The best order of 5 unequal line charges in a linear harmonic trap

5 classical particles move on the x axis: 1 of kind A (charge q = 1, trap energy 0.5x² + 0.1x), 2 of kind B (charge q = 1, trap energy 0.5x² − 0.1x) and 2 of kind C (charge q = 1, trap energy 0.5x² − 0.2x). A pair at distance r adds −qq′ ln r. Find the order in the ground state, and enclose its energy E₀.

Bounds, including the cost of other orders, are rounded outwards (lower ones down, upper ones up), and the closest rival's energy down and its slack up. Percentages come from the printed bounds.

In a fixed order each pair energy is convex in x′ − x, so it lies above its tangent at trial positions, a constant force qq′/r. The particles then decouple. With G the net force on one from the others and the linear term, minimizing kx²/2 − Gx, where k = q, gives E ≥ E_trial − Σ (kx − G)²/(2k) for that whole order. Take ABBCC at −2, −0.9, 0.1, 1.1, 2.2. For each later particle, a row gives the distance, the pair energy and the force on that particle.
A₁ | 1.1, −0.09531, 0.909 | 2.1, −0.74194, 0.476 | 3.1, −1.1314, 0.323 | 4.2, −1.43508, 0.238
B₂ | 1, 0, 1 | 2, −0.69315, 0.5 | 3.1, −1.1314, 0.323
B₃ | 1, 0, 1 | 2.1, −0.74194, 0.476
C₄ | 1.1, −0.09531, 0.909
particle | G | kx | slack
A₁ | −2.046 | −2 | 0.00106
B₂ | −0.814 | −0.9 | 0.00370
B₃ | 0.1 | 0.1 | 0
C₄ | 1.114 | 1.1 | 9.80×10⁻⁵
C₅ | 2.146 | 2.2 | 0.00146
The rows' pair energies sum to −3.40373 − 1.82455 − 0.74194 − 0.09531, and the trap adds 4.65500. The minimum for ABBCC is therefore in [−1.4169, −1.4105].

trial for ABBCC | lower | upper | gap/(Σ_pairs qq′)
equal spacing 1 from −1.9, matched to the equilibrium | −1.462 | −1.387 | 0.75%
equilibrium rounded to 0.1 | −1.4169 | −1.4105 | 0.064%
equilibrium rounded to 0.01 | −1.41265 | −1.41244 | 0.0021%
equilibrium rounded to 0.001 | −1.4125091 | −1.4125071 | 2.0×10⁻⁵%
Here Σ_pairs qq′ = 10.

The closest rival, ABCBC, taken at −2, −0.9, 0.1, 1.1, 2.2, has the unbalanced forces −0.046, 0.087, 0.1, −0.087, −0.054, so it can't go below its energy less its slack, −1.3106 − 0.0151 = −1.3257. Certifying all 30 orders at their equilibria, in interval arithmetic, took 0.04 s. The table has the lowest 14 and the highest two.
rank | order | spacings | E, at least
1 | ABBCC | 1.14, 0.98, 1.00, 1.08 | −1.4125078
2 | ABCBC | 1.14, 1.00, 0.95, 1.09 | −1.3153
3 | ACBBC | 1.16, 0.95, 0.97, 1.10 | −1.218
4 | ABCCB | 1.14, 1.00, 0.97, 1.04 | −1.209
5 | BABCC | 1.02, 1.02, 1.00, 1.08 | −1.197
6 | ACBCB | 1.16, 0.95, 0.98, 1.04 | −1.112
7 | BACBC | 1.02, 1.03, 0.95, 1.10 | −1.100
8 | ACCBB | 1.16, 0.97, 0.94, 1.06 | −1.016
9 | BBACC | 1.06, 0.92, 1.04, 1.08 | −1.004
10 | BACCB | 1.02, 1.04, 0.97, 1.04 | −0.993
11 | CABBC | 0.99, 1.00, 0.97, 1.10 | −0.897
12 | BCABC | 1.07, 0.90, 1.00, 1.10 | −0.811
13 | CABCB | 0.99, 1.01, 0.99, 1.04 | −0.790
14 | BBCAC | 1.06, 0.97, 0.90, 1.14 | −0.714
29 | CBCBA | 1.03, 0.97, 0.92, 0.99 | −0.11
30 | CCBBA | 1.05, 0.92, 0.94, 0.99 | −0.01
The first equilibrium's energy is at most −1.4125077. So −1.4125078 ≤ E₀ ≤ −1.4125077, and the ground state is ABBCC. Any other order costs at least 0.097 more, about 0.97% of Σ_pairs qq′.